Contact forces on a line: energy bounds for AAABBB with masses 2 : 1

Particles on a continuous line, at zero total momentum, have H = Σpᵢ²/2mᵢ − Σgᵢⱼ δ(xᵢ − xⱼ), with ħ = 1, masses m_A = 2 and m_B = 1, and couplings g_AA = 1, g_AB = 4 and g_BB = −1. Like particles are bosons. Bound the bottom E of the spectrum of AAABBB, and test its stability.

Bounds given as decimals are rounded outwards (lower ones down, upper ones up), and decimal values of ε down. Percentages come from the printed numbers.

Pairs. If the kinetic energy is shared out as Σaᵢⱼpᵢⱼ², with pᵢⱼ conjugate to xᵢ − xⱼ, each attractive pair contributes at least −g²/4a. With μ the reduced mass, the naive a = 1/(10μ) drops the pairs' overall motion, and Hall and Post's a = (mᵢ + mⱼ)/(2μΣm) does not. Their optimized version also mixes spectators' momenta into each pᵢⱼ (particles are numbered alphabetically). Percentages are gaps to the best upper bound, relative to its size.
The attractive pairs AA and AB get a = (1/10, 3/20) and E ≥ 3 × (−5/2) + 9 × (−80/3) = −495/2 (218%), or a = (2/9, 1/4) and E ≥ 3 × (−9/8) + 9 × (−16) = −1179/8 (89%). With p₁₂ = (p₁ − p₂)/2 and p₁₄ = (p₁ − p₄)/2 + (2/23)(p₂ + p₃) + (4/23)(p₅ + p₆), the shares can be a = (0.083333, 0.36634), rounded down, and E ≥ −107.27 (38%).

Orderings. Cut space into the orderings of the particles, and split each contact's g into shares y and y′ for the two orderings that meet there. In one ordering, give the particles numbers u that step up by y from left to right. Completing the squares |∂ᵢΨ + 2mᵢuᵢΨ|², with Σmu shifted to 0, absorbs those shares and leaves the energy ε = −2[Σmu² − (Σmu)²/Σm], so E ≥ min ε. One choice is y = g/2. Another is Barta's, 2mᵢuᵢ = −∂ᵢ ln ψ for ψ = exp(−Σκᵢⱼ|xᵢ − xⱼ|) with κ = μg, and then ε is ψ's local energy. Mirror images are counted together.
Here κ = 1 (AA), 8/3 (AB) and −1/2 (BB).
ordering | ε for y = g/2 | 2mu from ψ | its ε
AAABBB | −19 | −10, −8, −6, 9, 8, 7 | −147
AABABB | −1009/9 | −10, −8, 11/3, −2/3, 8, 7 | −313/3
AABBAB | −73 | −10, −8, 11/3, 8/3, 14/3, 7 | −731/9
AABBBA | −283/9 | −10, −8, 11/3, 8/3, 5/3, 10 | −233/3
ABAABB | −89 | −10, −5/3, −8/3, −2/3, 8, 7 | −763/9
ABABAB | −208 | −10, −5/3, −8/3, 8/3, 14/3, 7 | −185/3
ABABBA | −1201/9 | −10, −5/3, −8/3, 8/3, 5/3, 10 | −523/9
ABBAAB | −577/9 | −10, −5/3, −8/3, 8/3, 14/3, 7 | −185/3
BAAABB | −307/9 | −7, −14/3, −8/3, −2/3, 8, 7 | −265/3
BAABAB | −1105/9 | −7, −14/3, −8/3, 8/3, 14/3, 7 | −587/9
Halving is limited by ABABAB, where u = (0, 2, 4, 6, 8, 10) and E ≥ −2[300 − 42²/9] = −208 (167%). Barta's choice is limited by AAABBB, and gives E ≥ −147 (89%).

Best shares. Maximizing min ε, with y + y′ ≥ g at each contact, is a convex problem, whose solution is rounded here. The last column compares its multipliers with the orderings' probabilities in the best one-term trial state, each rounded so that they add up to 1.
ordering | y | ε | probability
AAABBB | 0.5, 0.5, 4.36, −0.5, −0.5 | −79.04 | 0.078 / 0.054
AABABB | 0.5, 2.72, −0.36, 2.91, −0.5 | −78.78 | 0.092 / 0.075
AABBAB | 0.5, 3.13, −0.5, 1.09, 1.67 | −79.13 | 0.084 / 0.081
AABBBA | 0.5, 3.47, −0.5, −0.5, 2.33 | −78.96 | 0.050 / 0.052
ABAABB | 1.24, 1.28, 0.5, 3.28, −0.5 | −79.10 | 0.111 / 0.104
ABABAB | 1.5, 0.87, 1.53, 0.72, 1.9 | −78.72 | 0.104 / 0.112
ABABBA | 1.76, 0.53, 2, −0.5, 2.1 | −78.94 | 0.063 / 0.071
ABBAAB | 1.85, −0.5, 2.47, 0.5, 2.24 | −78.90 | 0.101 / 0.112
BAAABB | 2.76, 0.5, 0.5, 3.62, −0.5 | −78.96 | 0.160 / 0.163
BAABAB | 2.5, 0.5, 2, 0.38, 2.15 | −78.89 | 0.157 / 0.176
So E ≥ −79.13, and with six decimals in y, E ≥ −78.94 (1.4%, 0.1 s).

Upper bounds. The state exp(−Σ c × gap between neighbours) is continuous if each rate c depends only on the two groups that the gap separates, and an ordering then has weight Π1/c, as does its mirror image.
Barta's ψ has c = 10 (A|AABBB), 7 (B|AAABB), 18 (AA|ABBB), 35/3 (AB|AABB), 15 (BB|AAAB), 24 (AAA|BBB) and 43/3 (AAB|ABB), and the weighted mean of its ε gives E ≤ −76.47. Rates (11, 7, 18, 13, 14, 21, 15) give −77.41, and a sum of six such terms gives −77.86 (5.9 s).

Result. The same method bounds the fragments, whose energies are the break-up thresholds. For the whole cluster, −78.94 ≤ E ≤ −77.86. The thresholds obey E(AAABB) ≥ −52.95, E(AABBB) ≥ −40.40, E(AABB) + E(AB) ≥ −33.10 and E(AAAB) + E(BB) ≥ −26.62, and the rest are no lower than the last, so AAABBB is stable by at least 24.